The lowest energy per electron in the attractive Hubbard model on the sawtooth chain

Spin-½ electrons move on an infinite one-dimensional lattice with sites A and B in each cell. Each cell's bonds, with the far end's cell offset in brackets, are of two types:
  α (base): A–A(1), with t = 1
  β (teeth): A–B, B–A(1), with t = 1.5
Coordination numbers are 4 for A, and 2 for B.

  H = −Σ_bonds t T_ij + Σ_sites U d_i,

with T_ij = Σ_σ (c†_iσ c_jσ + h.c.), n_i = n_i↑ + n_i↓ and d_i = n_i↑ n_i↓. Here U = −4. What is the least x = x_c for which H + xN ≥ 0 at every electron number N? Then −x_c is the infimum of the energy per electron.

Bounds are rounded outwards (lower ones down, upper ones up), and Lanczos's values of Δ up. Percentages come from the printed bounds.

A lower bound on x_c. A pair of energy Δ shows that x_c ≥ −Δ/2. At wave number k the one-electron levels solve ε² + (2 cos k)ε − 4.5 − 4.5 cos k = 0. Apply 2 c†_A↑ c†_A↓ + c†_B↑ c†_B↓, summed over the cells R with phase exp(ikR) at k = 0, to the empty lattice. Lanczos's recursion from this state has the diagonal elements −4, −297/113, ≈−2.9703, ≈−3.6566, ≈−3.1597 and squared couplings 22.6, ≈8.6955, ≈5.4522, ≈6.2154. Numbers marked ≈ are rounded from exact fractions, which the later steps use. Two vectors give Δ = −749/226 − √(24025/51076 + 22.6) ≤ −8.1173, and further ones −8.8126, −8.9503 and −8.9904.
A larger basis has every configuration, up to translation, that H reaches in a few steps from a pair within one site. With 96 of them, the lowest Δ is about −9.012 at k = 0, −8.888 at π/6, −8.532 at π/3, −7.979 at π/2, −7.297 at 2π/3, −6.584 at 5π/6 and −6.081 at π. At k = 0 the proved bounds are:
steps | configurations | x_c is at least
1 | 8 | 4.0715
2 | 16 | 4.4116
3 | 24 | 4.4803
4 | 32 | 4.4982
6 | 48 | 4.5050
9 | 72 | 4.5057
Going on to 96 configurations adds nothing at this precision.
One electron at k = 0 has energy at most −4.1622, so x_c ≥ 4.1622, which is no better.

An upper bound. Spread the terms of one cell of H + xN over equivalent places in a cluster operator h, or in several (I, II, …). The whole is then a positive sum of symmetric copies of these, so if the empty state is lowest in each, it is an exact ground state. The table has the least x for which this was proved, with each type of term's total shared equally and with the shares optimized. In equal sharing, each of several clusters counts once for every symmetric copy that it has per cell. Sites are named by position, so B1 is site B of cell 1.
row | sites | bonds | equal weights | optimized | excess over 4.5057 | seconds
(a) | A0 B0; A0 A1 | 1β; 1α | 5.359 | 5.243 | 16% | <0.1
(b) | A0 B0 A1 | 1α 2β | 4.982 | 4.982 | 11% | <0.1
(c) | A0 B0 A1 B1 | 1α 3β | 5.093 | 4.878 | 8.3% | <0.1
(d) | A0 B0 A1 B1 A2 | 2α 4β | 5.047 | 4.740 | 5.2% | <0.1
(e) | A0 B0 A1 B1 A2 B2 | 2α 5β | 5.059 | 4.699 | 4.3% | 0.3
(f) | A0 B0 A1 B1 A2 B2 A3 | 3α 6β | 4.997 | 4.636 | 2.9% | 0.7

Row (a), with sites numbered from 1 as listed, has bonds β 12 in I and α 12 in II. At x = 5.25, take
  h on I = −3 T_12 − 0.426 d_1 − 4 d_2 + 2.162 n_1 + 5.25 n_2.
  h on II = −T_12 − 3.574(d_1 + d_2)/2 + 3.088(n_1 + n_2)/2.
With 1, 2, … electrons the lowest levels are all positive: about 0.33, 0.01, 5.90, 10.40 on I; 0.54, 0.004, 1.85, 2.60 on II. So x_c ≤ 5.25. The table's 5.243 has a separate certificate, not shown, with less rounded coefficients.

Row (b) has bonds α 13, β 12 23. At x = 4.99, take
  h = −T_13 − 3(T_12 + T_23)/2 − 4(d_1 + d_3)/2 − 4 d_2 + 4.99(n_1 + n_3)/2 + 4.99 n_2.
The levels are all positive: about 0.49, 0.01, 2.77, 4.43, 9.47, 11.96. So x_c ≤ 4.99. The table's 4.982 has a separate certificate.

Row (d) has bonds α 13 35, β 12 23 34 45. At x = 4.74, take
  h = −(T_13 + T_35)/2 − 0.66(T_12 + T_45)/2 − 2.34(T_23 + T_34)/2 − 0.797(d_1 + d_5)/2 − 3.203 d_3 − 4(d_2 + d_4)/2 + 1.357(n_1 + n_5)/2 + 3.383 n_3 + 4.74(n_2 + n_4)/2.
The levels are all positive: about 0.17, 0.0001, 0.51, 0.82, 2.01, 2.81, 4.64, 5.53, 8.99, 10.96. So x_c ≤ 4.74.

Row (e) has bonds α 13 35, β 12 23 34 45 56. At x = 4.7, take
  h = −0.468 T_13 − 0.532 T_35 − 0.288 T_12 − 0.968 T_23 − 1.09 T_34 − 0.529 T_45 − 0.125 T_56 − 0.405 d_1 − 2.788 d_3 − 0.807 d_5 − 1.771 d_2 − 2.405 d_4 + 0.176 d_6 + 0.635 n_1 + 3.01 n_3 + 1.055 n_5 + 2.014 n_2 + 2.658 n_4 + 0.028 n_6.
The levels are all positive: about 0.0006, 0.0007, 0.04, 0.23, 0.78, 1.11, 2.37, 3.08, 4.94, 5.93, 9.07, 10.80. So x_c ≤ 4.7. The table's 4.699 has a separate certificate.

Row (f) is best, and equal weights reach only 4.982. Result: 4.5057 ≤ x_c ≤ 4.636. So no larger complex can lie more than 0.1303 per electron below the best of the trial states. The upper bound comes from row (f), by a separate certificate that is not shown.